Weighted clusters for the spin-1/2 Heisenberg model in a field on the doubly decorated CdSO₄ net, J = (1, 1, 1, 1), h = 1.2

Spins 1/2 sit on the infinite CdSO₄ net with two extra sites in a row on every bond. Its 3D cell has ten sites (A1, A2, B1 to B4, C1 to C4), and B2(1,0,0) is B2 shifted by (1,0,0) cells. Each cell's twelve bonds form four symmetry classes:
class 1, J₁ = 1: A1–B1, A1–B2, A2–B3, A2–B4 (making three-site paths)
class 2, J₂ = 1: B1–B2(1,0,0), B3–B4(0,1,0) (making dimers)
class 3, J₃ = 1: A1–C1, A1–C2, A2–C3, A2–C4 (making three-site paths)
class 4, J₄ = 1: C1–C4(0,0,1), C2–C3 (making dimers)
H = Σ J Sᵢ·Sⱼ − h Σ Sᶻᵢ counts each bond once, with h = 1.2 and ħ = 1. Bound the ground-state energy per site, e.

Bounds are rounded outwards (lower ones down, upper ones up), and the levels in the term-by-term sum down. Unless stated otherwise, gaps and percentages come from the printed numbers.

Let c₁, c₂, c₃, c₄ be the means of ⟨S·S⟩ over each class and m(A), m(B), m(C) those of ⟨Sᶻ⟩ over each letter's sites. Then e = 0.4 c₁ + 0.2 c₂ + 0.4 c₃ + 0.2 c₄ − 0.24 m(A) − 0.48 m(B) − 0.48 m(C). Let each bond take the field 0.3 |J| from an A site, 0.6 |J| from a B site and 0.6 |J| from a C site. One bond splits by its total Sᶻ, with levels −0.25 ± √0.2725, −0.2, 0.7 in classes 1 and 3; −0.75, 0.25, −0.35, 0.85 in classes 2 and 4. Term by term, e ≥ −(4/5) × 0.7721 − (2/5) × 0.75 > −0.9177.

Any state bounds e from above. These repeat a unit along the given cell vectors, perhaps with commuting or disjoint gates on top, so that interval arithmetic can evaluate them on the infinite lattice.
optimized unit | repeated by | e ≤
20 unentangled spins | (1,1,0) (1,−1,0) (0,0,1) | −0.4831
20 spins with 24 commuting gates exp(−iθSᶻSᶻ), one a bond, in local axes | (1,1,0) (1,−1,0) (0,0,1) | −0.5692
two 10-site clusters | (1,0,0) (0,2,0) (0,0,1) | −0.5625
two 10-site clusters joined by four 4-site and two 2-site gates | (1,0,0) (0,2,0) (0,0,1) | −0.5859

For Anderson's cluster bound, spread one cell's total couplings, 4 for c₁, 2 for c₂, 4 for c₃, 2 for c₄, −2.4 for m(A), −4.8 for m(B) and −4.8 for m(C), over the matching terms in a cluster, to make an operator W. Averaged over its symmetry copies, ⟨W⟩ = 10e in the ground state, so e ≥ λ/10 for its lowest eigenvalue λ. The weights can be tuned, and other terms added with weights that cancel over equivalent places, since neither changes that average. These are five of 38 clusters tried with tuned weights, each the best trade-off of bound and simplicity in its size range, except IV, picked as a weaker contrast:
I, A1 with its four neighbours and four further sites: A1, B1, B2, C1, C2, B1(−1,0,0), B2(1,0,0), C3, C4(0,0,1)
II, A1 with its four neighbours and six further sites: A1, B1, B2, C1, C2, B1(−1,0,0), B2(1,0,0), C3, C4(0,0,1), A1(1,0,0), A1(−1,0,0)
III, C1 with its two neighbours and nine further sites: C1, A1, C4(0,0,1), C2, A2(0,0,1), C3, B1, B2, B1(−1,0,0), B2(1,0,0), A1(1,0,0), A1(−1,0,0)
IV, a class-4 bond with its two neighbours and eight further sites: C1, C4(0,0,1), A1, A2(0,0,1), B1, B2, B3(0,0,1), B4(0,0,1), B1(−1,0,0), B2(1,0,0), B3(0,−1,1), B4(0,1,1)
V, a class-2 bond with its two neighbours and ten further sites: B1, B2(1,0,0), A1, A1(1,0,0), B2, B1(1,0,0), C1, C2, C1(1,0,0), C2(1,0,0), C3, C3(1,0,0), C4(0,0,1), C4(1,0,1)

The table has certified lower bounds on e, with the number of free weights in brackets. The gap is from a row's best bound to the best trial state's energy, relative to that energy's magnitude, 0.5859.
cluster | sites | bonds by class | equal weights | tuned weights | added pair terms | added three-site terms | gap | seconds
I | 9 | 2+2+2+2 | −0.6126 | −0.5959 (2) | none free | none free | 1.7% | 0.9
II | 11 | 4+2+2+2 | −0.6806 | −0.5945 (4) | −0.5928 (8) | −0.5926 (16) | 1.1% | 3
III | 12 | 4+2+3+2 | −0.6886 | −0.5935 (10) | −0.5903 (38) | not run | 0.75% | 5
IV | 12 | 4+4+2+1 | −0.6312 | −0.6237 (1) | none free | none free | 6.5% | 2
V | 14 | 4+1+4+4 | −0.6537 | −0.5931 (3) | −0.5923 (9) | not run | 1.1% | 10
On III, tuned weights close 93% of the gap from −0.6886 and added pair terms 3.1%. The 11 sites of II beat the 12 of IV by 0.0311.

Number the sites of III from 1 to 12. Each row's terms share its weight evenly.
for | terms | equal weight | mean in a ground state of that W | tuned weight
c₁ | 2–7, 2–8 | 2 | −0.290 | 3.83
c₁ | 9–12, 10–11 | 2 | −0.689 | 0.17
c₂ | 7–10, 8–9 | 2 | −0.194 | 2
c₃ | 1–2 | 4/3 | −0.373 | 2
c₃ | 2–4 | 4/3 | −0.463 | 1.91
c₃ | 3–5 | 4/3 | −0.715 | 0.09
c₄ | 1–3 | 1 | −0.132 | 1.14
c₄ | 4–6 | 1 | 0.181 | 0.86
m(A) | 2 | −0.6 | −0.303 | −2.28
m(A) | 5 | −0.6 | 0.004 | −0.04
m(A) | 11, 12 | −1.2 | 0.049 | −0.08
m(B) | 7, 8 | −2.4 | 0.417 | −3.13
m(B) | 9, 10 | −2.4 | 0.011 | −1.67
m(C) | 1 | −1.2 | 0.415 | −1.77
m(C) | 3 | −1.2 | 0.028 | −0.95
m(C) | 4 | −1.2 | 0.406 | −1.45
m(C) | 6 | −1.2 | 0.495 | −0.63
Equal weights let m(C) be 0.028 on site 3 but 0.495 on the equivalent site 6. Tuning gives these two terms the weights −0.95 and −0.63, and both means become 0.369 in a mixture of the tuned W's lowest states. For total Sᶻ = 1, 2, 3, 4, 5, W's lowest levels are −5.8952, −5.9348, −5.9349, −5.9213, −5.8746, and no other sector goes below the least of them. With these rounded weights, interval Cholesky factorization proves W ≥ −5.9349, so e ≥ −0.5935.

That optimum still tells apart operators that the lattice makes equivalent. Added terms equalize the sets (a), (b) and (c) in turn, each the best of up to four tried, using four of the 28 further free weights.
set | added terms | mean just before its turn | weight
(a) | SˣSˣ + SʸSʸ on 2–9, 2–10 | 0.088 | −0.36
(a) | SˣSˣ + SʸSʸ on 7–11, 8–12 | 0.138 | 0.36
(b) | SˣSˣ + SʸSʸ on 1–5 | 0.142 | 0.36
(b) | SˣSˣ + SʸSʸ on 2–3 | 0.094 | −0.09
(b) | SˣSˣ + SʸSʸ on 2–6 | 0.094 | −0.27
(c) | SˣSˣ + SʸSʸ on 3–9, 3–10 | 0.074 | −0.26
(c) | SˣSˣ + SʸSʸ on 6–9, 6–10 | 0.103 | 0.26
The 17 earlier weights are now 3.57, 0.43, 2, 1.88, 1.73, 0.39, 1.51, 0.49, −1.97, −0.2, −0.23, −2.77, −2.03, −1.84, −1.68, −0.98, −0.3. With this rounding, W ≥ −5.9104, so e ≥ −0.5911, a gain of 0.0024. With unrounded weights, the three steps bring 49%, 28% and 23% of the gain. The table's −0.5903 comes from a separate certificate, with all 38 free weights tuned to seven decimals.

The best lower bound is the table's entry for III with added pair terms, whose certificate isn't printed. So −0.5903 ≤ e ≤ −0.5859, which is 0.1028 to 0.1072 below the unentangled state's −0.4831. Diagonalizing 10 sites with periods (1,0,0) (0,1,0) (0,0,1) gives an uncertified −0.5752, which the upper bound rules out for the infinite lattice.
uncertified mean | optimum of cluster III | best trial state | difference × coefficient in e
c₁ | −0.3529 | −0.3663 | −0.0054
c₂ | 0.0832 | 0.1539 | 0.0141
c₃ | −0.3537 | −0.3606 | −0.0028
c₄ | 0.0835 | 0.1704 | 0.0174
m(A) | −0.1634 | −0.2152 | 0.0124
m(B) | 0.3957 | 0.4267 | −0.0149
m(C) | 0.3962 | 0.4309 | −0.0167
The last column adds up to 0.0041, which differs from cluster III's gap of 0.0044 owing to rounding.

Retuning cluster III, without added terms, at other values of h gives these bounds, beside some of its uncertified means:
h | e ≥ | m(A) | m(B) | m(C)
0.45 | −0.4993 | 0.03 | 0.05 | 0.05
0.7 | −0.5146 | 0.04 | 0.09 | 0.09
0.95 | −0.5408 | −0.02 | 0.19 | 0.19
1.45 | −0.6649 | −0.19 | 0.41 | 0.41
1.7 | −0.7392 | −0.19 | 0.42 | 0.42
2.2 | −0.8892 | −0.18 | 0.42 | 0.42
Used as a trial state at another h, the original ground state has energy e + (−0.2 m(A) − 0.4 m(B) − 0.4 m(C))(h − 1.2), which can't be below that row's bound. Since e ≤ −0.5859, h = 2.2 gives 0.2 m(A) + 0.4 m(B) + 0.4 m(C) ≤ (−0.8892 + 0.5859)/(−1) ≤ 0.304 and h = 0.95 gives 0.2 m(A) + 0.4 m(B) + 0.4 m(C) ≥ (−0.5408 + 0.5859)/0.25 ≥ 0.180.